Certifying the spin gap of cytosine in the Hubbard model

The molecule is C₄H₅N₃O, with the SMILES NC1=NC(=O)NC=C1. Its eight heavy atoms, numbered in that order, have one π orbital each, and the eight bonds are 1–2–3–4–5, 6–7–8, 2–8 and 4–6. The Hamiltonian is H = −t Σ hᵢⱼ + Σ εᵢnᵢ + U Σ nᵢ↑nᵢ↓, where hᵢⱼ = Σσ (c†ᵢσ cⱼσ + h.c.) hops along a bond. Here t = 1 and U = 1, so energies are in units of t. The site energy εᵢ is −2 on nitrogens 1 and 6, −0.5 on nitrogen 3, −1 on oxygen 5, and 0 elsewhere.

For 10 π electrons in this finite lattice model, E(S) is the lowest energy with total spin S. Which spin lies lowest, and by how much?

Bounds are rounded outwards (lower ones down, upper ones up). Gaps and percentages come from the rounded numbers.

The Hückel levels are −2.967, −2.539, −1.659, −1.216, −0.772, 0.684, 1.099 and 1.870, so 10 free electrons close a shell below a gap of 1.456. Atom by atom, the frontier orbitals are (0.0005, −0.0006, 0.48, 0.13, −0.58, 0.20, −0.37, −0.48) at −0.772 and (0.21, −0.55, 0.29, 0.20, −0.12, −0.31, 0.63, −0.12) at 0.684.

S | multiplets | free electrons | E(S) ≤ (numerical eigenvector)
0 | 1,176 | −18.31 | −14.906
1 | 1,512 | −16.85 | −13.716
2 | 420 | −14.54 | −11.834
3 | 28 | −11.01 | −9.005

The trial states suggest Δ = E(1) − E(0) ≈ 1.190, but a positive lower bound on Δ needs a lower bound on E(1) above −14.906. We minimize ⟨H⟩ over moments for which ⟨A†B⟩ is a positive semidefinite matrix, and verify the dual solution in interval arithmetic. The sector enters as ⟨A†Z⟩ = 0 for Z = Σnᵢ − 10 and the total Sᶻ − S and S⁺, which annihilate a multiplet's top state. Rung 0 draws A and B from 1, cᵢσ, nᵢ, nᵢ↑nᵢ↓, cᵢ↑cᵢ↓ and the spins Sᵢ, and each later rung adds a family, all together with adjoints, spin-rotated images and i ↔ j.

rung | added | moments | seconds | E(0) ≥ | E(1) ≥ | Δ ≥ | Δ ≤
0 | – | 212 and 388 | 0.3 | −15.957 | −14.761 | 0.145 | 2.241
1 | nᵢ↓cᵢ↑ on the 8 atoms | 296 and 556 | 0.5 | −14.955 | −13.830 | 1.076 | 1.239
2 | Sᶻᵢcⱼ↑ + S⁻ᵢcⱼ↓ on the 8 bonds | 590 and 1174 | 2.4 | −14.925 | −13.766 | 1.140 | 1.209
3 | Sᶻᵢcₖ↑ + S⁻ᵢcₖ↓ on the 10 pairs i, k two bonds apart | 1189 and 2543 | 15 | −14.917 | −13.751 | 1.155 | 1.201
4 | c†ᵢσ cⱼσ′ and cᵢσ cⱼσ′ on the 8 bonds | 1449 and 3237 | 27 | −14.916 | −13.748 | 1.158 | 1.200
5 | c†ⱼ↓cᵢ↑cᵢ↓ on the 8 bonds | 2015 and 4441 | 52 | −14.912 | −13.734 | 1.172 | 1.196

Rung 0 is the first to prove Δ > 0, and the last bracket is 2.0% as wide as the expected gap. For the other spins, rung 0 without the condition on S⁺ gives E(S) ≥ −12.492 for all S ≥ 2. So the ground state is a singlet, and these bounds put every other spin at least 1.172 higher. Here the sectors are small enough for verified Cholesky factorizations of H − E. With the numerical eigenvectors they give −14.9062 ≤ E(0) ≤ −14.9061 and −13.7163 ≤ E(1) ≤ −13.7162, so 1.1898 ≤ Δ ≤ 1.1900. The differences of each rung's two lower bounds, 1.125, 1.159, 1.166, 1.168 and 1.178 from rung 1 on, are only estimates. At rung 2, a rotation-invariant mixture with only ⟨S²⟩ ≥ 2 has 590 moments and gives E(1) ≥ −14.925, a loss of 1.159. Keeping Sᶻ = 1 but dropping the condition on S⁺ gives −13.766, with no loss at these digits.

Some uncertified moments at rung 5, beside the trial states', are:

moment | S = 0, optimum | S = 0, trial | S = 1, optimum | S = 1, trial
⟨Sᶻ₁⟩ | 0.000 | 0.000 | 0.022 | 0.021
⟨Sᶻ₂⟩ | 0.000 | 0.000 | 0.129 | 0.129
⟨Sᶻ₃⟩ | 0.000 | 0.000 | 0.185 | 0.189
⟨Sᶻ₄⟩ | 0.000 | 0.000 | −0.002 | −0.009
⟨Sᶻ₅⟩ | 0.000 | 0.000 | 0.233 | 0.236
⟨Sᶻ₆⟩ | 0.000 | 0.000 | 0.066 | 0.067
⟨Sᶻ₇⟩ | 0.000 | 0.000 | 0.276 | 0.281
⟨Sᶻ₈⟩ | 0.000 | 0.000 | 0.090 | 0.086
⟨h₁₂⟩ | 0.855 | 0.857 | 0.653 | 0.647
⟨h₂₃⟩ | 1.267 | 1.268 | 0.845 | 0.832
⟨h₂₈⟩ | 1.058 | 1.056 | 1.288 | 1.310
⟨h₃₄⟩ | 1.106 | 1.106 | 1.137 | 1.145
⟨h₄₅⟩ | 1.255 | 1.256 | 1.255 | 1.267
⟨h₄₆⟩ | 0.883 | 0.882 | 0.780 | 0.778
⟨h₆₇⟩ | 0.954 | 0.953 | 0.674 | 0.663
⟨h₇₈⟩ | 1.518 | 1.521 | 1.003 | 1.003
electrons per orbital at −1.216 | 1.991 | 1.992 | 1.958 | 1.969
electrons per orbital at −0.772 | 1.982 | 1.986 | 1.044 | 1.029
electrons per orbital at 0.684 | 0.022 | 0.020 | 0.966 | 0.986
electrons per orbital at 1.099 | 0.019 | 0.017 | 0.051 | 0.030